Bottom of the lowest band, from local energies, in a tetragonal lattice with space group P4/nmm

A particle in the infinite continuum has H = −∇² + V, where

V = 1.5 C₁ + 0.6 C₂
C₁ = sin x sin z + sin y sin z
C₂ = sin x sin 2z + sin y sin 2z

The coordinates are the phases bᵢ·r of the cell's reciprocal basis, so ∇² = ∂x² + ∂y² + 0.25∂z², with energies in units of ħ²b₁²/2m. Reciprocal vectors G = (h, j, l) have integer entries, and |G|² = h² + j² + 0.25l². Bound the least energy E₀, which is measured from V's mean.

Bounds are rounded outwards (lower ones down, upper ones up). Percentages come from the printed numbers.

Term by term V ≥ −(1.5×2 + 0.6×2) = −4.2, and subdividing the cell proves V ≥ v = −3.65. To improve on E₀ ≥ −3.65, write H = (∇ + ∇S)†·(∇ + ∇S) + ε, with S real and periodic. Here ε = V + ∇²S − |∇S|² is the local energy of exp(−S). The first term is nonnegative and annihilates exp(−S), so min ε ≤ E₀ ≤ max ε (Barta).

Build S from C₁ and C₂. Each symmetrized wave C below has −∇²C = tC, so its coefficient in ∇Cᵢ·∇Cⱼ is that in CᵢCⱼ times (tᵢ + tⱼ − t)/2.

wave | t | size at most
C₁ | 1.25 | 2
C₂ | 2 | 2
C₃ = cos z | 0.25 | 1
C₄ = cos 2z | 1 | 1
C₅ = sin x sin y | 2 | 1
C₆ = sin x sin y cos z | 2.25 | 1
C₇ = cos 3z | 2.25 | 1
C₈ = sin x sin y cos 2z | 3 | 1
C₉ = cos 2x + cos 2y | 4 | 2
C₁₀ = cos 4z | 4 | 1
C₁₁ = cos 2x cos z + cos 2y cos z | 4.25 | 2
C₁₂ = sin x sin y cos 3z | 4.25 | 1
C₁₃ = cos 2x cos 2z + cos 2y cos 2z | 5 | 2
C₁₄ = sin x sin y cos 4z | 6 | 1
C₁₅ = cos 2x cos 3z + cos 2y cos 3z | 6.25 | 2
C₁₆ = cos 2x cos 4z + cos 2y cos 4z | 8 | 2

C₁² = 1/2 − (1/2) C₄ + C₅ − C₈ − (1/4) C₉ + (1/4) C₁₃, so |∇C₁|² = 5/8 − (3/8) C₄ + (1/4) C₅ + (1/4) C₈ + (3/16) C₉ − (5/16) C₁₃
C₁C₂ = (1/2) C₃ + C₆ − (1/2) C₇ − (1/4) C₁₁ − C₁₂ + (1/4) C₁₅, so ∇C₁·∇C₂ = (3/4) C₃ + (1/2) C₆ − (1/4) C₇ + (1/8) C₁₁ + (1/2) C₁₂ − (3/8) C₁₅
C₂² = 1/2 + C₅ − (1/4) C₉ − (1/2) C₁₀ − C₁₄ + (1/4) C₁₆, so |∇C₂|² = 1 + C₅ + C₁₄ − (1/2) C₁₆

For S = s₁C₁ + s₂C₂, ε has mean −0.625 s₁² − s₂², and its terms include C₁ times 1.5 − 1.25 s₁ and C₂ times 0.6 − 2 s₂.

The coefficients 1.2 and 0.3 would make ∇²S cancel V. Tuned for a term-by-term estimate, S = 0.14 C₁ + 0.3 C₂ gives
ε = −0.10225 + 1.325 C₁ − 0.063 C₃ + 0.00735 C₄ − 0.0949 C₅ − 0.042 C₆ + 0.021 C₇ − 0.0049 C₈ − 0.003675 C₉ − 0.0105 C₁₁ − 0.042 C₁₂ + 0.006125 C₁₃ − 0.09 C₁₄ + 0.0315 C₁₅ + 0.045 C₁₆.
The waves add up to at most 3.209 in size, so E₀ ≥ −3.32.

Tuned for the true minimum, S = 0.65 C₁ + 0.24 C₂ gives
ε = −0.3216625 + 0.6875 C₁ + 0.12 C₂ − 0.234 C₃ + 0.1584375 C₄ − 0.163225 C₅ − 0.156 C₆ + 0.078 C₇ − 0.105625 C₈ − 0.07921875 C₉ − 0.039 C₁₁ − 0.156 C₁₂ + 0.13203125 C₁₃ − 0.0576 C₁₄ + 0.117 C₁₅ + 0.0288 C₁₆.
At (π/2, π/2, 3π/2), ε ≈ −1.61, and subdivision proves −1.63 ≤ ε ≤ 1.5 everywhere.

Since min ε is concave in S, it can be maximized numerically, and then proved by subdivision. The listed waves join S in order of their terms' sizes in the last ε above. The shortfall is measured from the upper end of −1.1832 ≤ E₀ ≤ −1.1831, which Ritz's method and a Schur complement give in 779 fully symmetric functions (the ground state is positive, so it has that symmetry).

waves in S | rounded coefficients of C₁, C₂ | E₀ ≥ | relative shortfall | time
C₁ and C₂ | 0.65, 0.24 | −1.627 | 38% | 90 ms
+ C₃, C₁₃ | 0.98, 0.084 | −1.503 | 27% | 0.3 s
+ C₄, C₅, C₁₅ | 0.88, 0.18 | −1.365 | 15% | 0.9 s
+ C₆, C₇, C₈, C₉, C₁₂ | 0.91, 0.22 | −1.306 | 10% | 0.5 s
+ C₁₀, C₁₁, C₁₄, C₁₆ | 0.88, 0.24 | −1.299 | 9.8% | 0.6 s
+ 16 more from the previous row's ε | 1.1, 0.15 | −1.221 | 3.2% | 1.2 s

Add one wave to C₁ and C₂ and optimize again, for six of the 14 others. C₄ with a rounded coefficient of 0.019 gives E₀ ≥ −1.612 (removing 3.4% of the shortfall), C₉ with −0.0031 gives −1.612 (3.4%), C₁₃ with 0.032 gives −1.569 (13%) and C₁₅ with 0.028 gives −1.514 (25%). C₃ and C₅ each remove little or nothing.

Second-order perturbation theory gives −1.5²×(1/2)/1.25 − 0.6²×(1/2)/2 ≈ −0.9900, which is provably too high, by about 16% of |E₀|.